Stability against breakup of a negative biexciton with hole mass 2 and electron mass 1

Five point charges move in continuous three-dimensional space, with H = Σ pᵢ²/2mᵢ + Σᵢ<ⱼ qᵢqⱼ/rᵢⱼ and ħ = 1. Particles 1 to 5 have charges +1, +1, −1, −1, −1 and masses 2, 2, 1, 1, 1. E is the bottom of the spectrum, at zero total momentum. No exclusion principle is imposed, as if identical particles were bosons or all had different internal states. Labels such as 13 name groups of particles. Is there a bound state, and by how much?

All bounds are rounded outwards (lower ones down, upper ones up). Percentages come from the printed numbers and, except the first trial function's, are rounded down.

By the HVZ theorem the continuum starts at the lowest breakup into two fragments. A trial energy proves binding only against lower bounds on those. A fragment with no attraction counts as 0, and a pair with attraction −g/r and ν = 1/mᵢ + 1/mⱼ has −g²/(2ν). Triples are bounded below by a verified local energy (Barta) or by their pairs, and quadruples by a splitting into triples or by H₂'s clamped-nuclei curve. Upper bounds come from Gaussians or from their own breakups. Rounded outwards:
13, 14, 15, 23, 24, 25: g = 1, ν = 1.5, energy [−0.33334, −0.33333]
123, 124, 125: [−0.35441, −0.35268], at least 5.8% below its pair 13
134, 135, 145, 234, 235, 245: [−0.35044, −0.34837], at least 4.5% below its pair 13
1234, 1235, 1245: [−0.76020, −0.69142]
1345, 2345: [−0.50082, −0.34837]

The breakups, up to symmetry, are:
fragments | their charges | energy
1234 + 5 | 0, −1 | [−0.76020, −0.69142]
134 + 25 | −1, 0 | [−0.68378, −0.68170]
123 + 45 | +1, −2 | [−0.35441, −0.35268]
1345 + 2 | −2, +1 | [−0.50082, −0.34837]
345 + 12 | −3, +2 | 0
The lowest is 1234 + 5.

A first trial function is exp(−Σ aᵢⱼrᵢⱼ²), with a₁₃ = a₁₄ = a₁₅ = a₂₃ = a₂₄ = a₂₅ = 0.034 and the rest zero. Its kinetic energy is (3/2)Σaν ≈ (3/2)(6 × 0.034 × 1.5) ≈ 0.459. Each ⟨1/r⟩ is √(8/(πΩ)), where Ω is the pair's resistance in a network of conductances aᵢⱼ: Ω₁₂ = 19.61, Ω₁₃ = Ω₁₄ = Ω₁₅ = Ω₂₃ = Ω₂₄ = Ω₂₅ = 19.61, Ω₃₄ = Ω₃₅ = Ω₄₅ = 29.41. The potential energy is 0.3604 − 6 × 0.3604 + 3 × 0.2943 ≈ −0.919. The total, about −0.460, is 39% short of −0.76020.

Sums of such Gaussians, symmetrized and with every aᵢⱼ locally optimized as a random search adds terms, under a growing cap on their widths, give in ball arithmetic the upper bounds U. Margins are relative, and rounded down.
Gaussians | U | margin below −0.76020 | below −0.69142 (no proof) | seconds
1 | −0.654 | −14.0% | −5.42% | 0.04
4 | −0.720 | −5.29% | 4.13% | 0.2
12 | −0.741 | −2.53% | 7.17% | 0.9
35 | −0.74538 | −1.95% | 7.80% | 2.9
100 | −0.74607 | −1.86% | 7.90% | 11
300 | −0.74615 | −1.85% | 7.91% | 75

The best U is 0.055 below the fragments' own upper bound, but two upper bounds prove nothing. Binding stays unproved until 1234 + 5 can be shown to lie above −0.74615. A separate splitting of H into triples gives E ≥ −1.1880, so the binding energy is at most 0.497.

In the last trial state (⟨1/r⟩ is rounded so as to raise the energy, and ⟨r⟩ is uncertified):
pairs | qᵢqⱼ | ⟨1/r⟩ | ⟨r⟩ | ⟨r⟩ of the pair alone
12 | +1 | 0.32927 | 3.84 | –
13, 14, 15, 23, 24, 25 | −1 | 0.43346 | 3.70 | 2.25
34, 35, 45 | +1 | 0.25973 | 5.02 | –